Building a superpotential for a sum of inverse powers, one function at a time

In the continuum in three dimensions, H = −∇² + V(r) (ħ = 1, mass ½), with V(r) = −4/√r + 6/r. Bound the lowest level E with ℓ = 0 and with ℓ = 1 by factorizing H. Errors are relative to the binding energy.

Bounds are rounded outwards (lower ones down, upper ones up). Errors come from the printed numbers, unless stated otherwise.

For ℓ = 0 and any φ(r), let A = d/dr − 1/r + φ. On reduced radial functions H = A†A + L, where L = V + φ′ + 2φ/r − φ², so E ≥ inf L (Barta), as A†A ≥ 0. If the solution of Au = 0 has a finite norm and energy, it gives the upper bound ⟨L⟩. Maximizing inf L is a convex problem. Of 27 candidate terms, each step adds the one that does best and can be rounded and proved in interval arithmetic, with near ties going to the shorter formula. A few of the others, picked by rank, are compared with it, using unrounded and uncertified optima. The tables give each step's bounds, L at a few radii, and the time to round and prove the lower bound. Errors are measured from the middle of the node count's interval.

1. Alone, r/√(2500 + r²) leaves an error of 3.3%. Using r/(2500 + r²) instead would make it about the same, and using r e^(−0.0004r²) instead would make it about the same. With φ = 0.6r/√(2500 + r²), L = 6/r − 4/√r + 1.8/√(2500 + r²) − 0.36r²/(2500 + r²) − 0.6r²/(2500 + r²)^(3/2) ≥ −0.644, tightest at r ≈ 9.8. Here u = r exp(−0.6√(2500 + r²)).
2. Adding r e^(−0.5r) removes 64% of the error. That gain would be 40% as large with e^(−0.5r), 10% with 1/r^(1/4) and 3.2% with 1/√r. With φ = 0.6r/√(2500 + r²) − 0.6r e^(−0.5r), L = 6/r − 4/√r − 1.8e^(−0.5r) + 0.3r e^(−0.5r) + 1.8/√(2500 + r²) − 0.36r²e^(−r) + 0.72r²e^(−0.5r)/√(2500 + r²) − 0.36r²/(2500 + r²) − 0.6r²/(2500 + r²)^(3/2) ≥ −0.6309, tightest at r ≈ 12. Here u = r exp(−0.6√(2500 + r²) − 2.4e^(−0.5r) − 1.2r e^(−0.5r)).
3. Adding r e^(−0.01r²) removes 38% of the error. That gain would be 60% as large with e^(−0.5r), 24% with r/√(4 + r²) and 11% with 1/√r. With φ = 0.61r/√(2500 + r²) − 0.55r e^(−0.5r) − 0.0068r e^(−0.01r²), φ′ = 1525/(2500 + r²)^(3/2) + 0.275(r − 2)e^(−0.5r) + 0.000136(r² − 50)e^(−0.01r²) and L ≥ −0.6281, tightest at r ≈ 4.2 and 11.
4. Adding r/(400 + r²) removes 87% of the error. That gain would be 99.8% as large with r/√(400 + r²). With φ = 0.57r/√(2500 + r²) − 0.495r e^(−0.5r) − 0.0152r e^(−0.01r²) + 2.05r/(400 + r²), φ′ = 1425/(2500 + r²)^(3/2) + 0.2475(r − 2)e^(−0.5r) + 0.000304(r² − 50)e^(−0.01r²) − 2.05(20 + r)(r − 20)/(400 + r²)² and L ≥ −0.62413, tightest at r ≈ 10 and 17.
5. Adding 1/(2 + r) removes 46% of the error. That gain would be 80% as large with r/(4 + r²). With φ = 0.55r/√(2500 + r²) − 0.2r e^(−0.5r) − 0.0027r e^(−0.01r²) + 4.856r/(400 + r²) − 1.424/(2 + r), φ′ = 1375/(2500 + r²)^(3/2) + 0.1(r − 2)e^(−0.5r) + 0.000054(r² − 50)e^(−0.01r²) − 4.856(20 + r)(r − 20)/(400 + r²)² + 1.424/(2 + r)² and L ≥ −0.62386, tightest at r ≈ 17.

A validated node count gives −0.6235404 < E < −0.6235403.
step | lower | error | upper | error | L(4) | L(8.1) | L(12) | L(16) | L(20) | time
1 | −0.644 | 3.3% | −0.595 | 4.6% | −0.466 | −0.639 | −0.640 | −0.625 | −0.612 | 30 ms
2 | −0.6309 | 1.2% | −0.62310 | 0.071% | −0.6221 | −0.6186 | −0.6308 | −0.6230 | −0.6118 | 50 ms
3 | −0.6281 | 0.73% | −0.62312 | 0.067% | −0.6277 | −0.6249 | −0.6272 | −0.6197 | −0.6112 | 70 ms
4 | −0.62413 | 0.095% | −0.62340 | 0.023% | −0.61811 | −0.62358 | −0.62396 | −0.62409 | −0.62347 | 0.2 s
5 | −0.62386 | 0.051% | −0.623486 | 0.0087% | −0.61523 | −0.62369 | −0.62385 | −0.62385 | −0.62375 | 0.2 s

Refitting without one term multiplies the final unrounded error by 6.0 (r/√(2500 + r²)), 1.4 (r e^(−0.5r)), 1.1 (r e^(−0.01r²)), 2.7 (r/(400 + r²)) and 1.9 (1/(2 + r)). At step 5 the dual optimum (uncertified), the lowest-energy distribution that these terms can't rule out, puts probabilities 0.199, 0.601, 0.197 and 0.003 at r ≈ 6.26, 11.7, 17.5 and 44.0. Its ⟨r⟩ ≈ 11.9 and ⟨V⟩ ≈ −0.644 compare with the true 11.9 and −0.644.

For ℓ = 1, L = V + φ′ + 4φ/r − φ².

1. Alone, r/(2500 + r²) leaves an error of 1.2%. Using r e^(−0.0004r²) instead would make it about the same, and using r e^(−0.02r) instead would make it 1.3 times as large. With φ = 42r/(2500 + r²), L = 6/r − 4/√r + 210/(2500 + r²) − 1848r²/(2500 + r²)² ≥ −0.6134, tightest at r ≈ 12. Here u = r² (2500 + r²)⁻²¹.
2. Adding e^(−0.2r) removes 61% of the error. That gain would be 41% as large with r e^(−0.04r²). With φ = 41.4r/(2500 + r²) − 0.3e^(−0.2r), L = 6/r − 4/√r − 1.2e^(−0.2r)/r + 0.06e^(−0.2r) − 0.09e^(−0.4r) + 207/(2500 + r²) + 24.84r e^(−0.2r)/(2500 + r²) − 1796.76r²/(2500 + r²)² ≥ −0.6088, tightest at r ≈ 9.6 and 31. Here u = r² (2500 + r²)^(−20.7) exp(−1.5e^(−0.2r)).
3. Adding r/(25 + r²) removes 96% of the error. That gain would be 98% as large with e^(−0.1r). With φ = 38.1r/(2500 + r²) − 0.58e^(−0.2r) + 0.5635r/(25 + r²), φ′ = −38.1(50 + r)(r − 50)/(2500 + r²)² + 0.116e^(−0.2r) − 0.5635(5 + r)(r − 5)/(25 + r²)² and L ≥ −0.60599, tightest at r ≈ 8.0 and 16.

A validated node count gives −0.60586219 < E < −0.60586218.
step | lower | error | upper | error | L(5) | L(9.1) | L(13) | L(17) | L(20) | time
1 | −0.6134 | 1.2% | −0.6017 | 0.69% | −0.5129 | −0.6083 | −0.6130 | −0.6106 | −0.6099 | 20 ms
2 | −0.6088 | 0.48% | −0.60568 | 0.030% | −0.5742 | −0.6086 | −0.6068 | −0.6051 | −0.6054 | 40 ms
3 | −0.60599 | 0.021% | −0.6058590 | 0.00053% | −0.60330 | −0.60596 | −0.60596 | −0.60598 | −0.60588 | 80 ms

At step 3 the dual optimum (uncertified), the lowest-energy distribution that these terms can't rule out, puts probabilities 0.3161 and 0.6839 at r ≈ 8.049 and 15.44. Its ⟨r⟩ ≈ 13.1 and ⟨V⟩ ≈ −0.640 compare with the true 13.1 and −0.640.

These factorizations alone put the excitation energy between 0.01749 and 0.01801.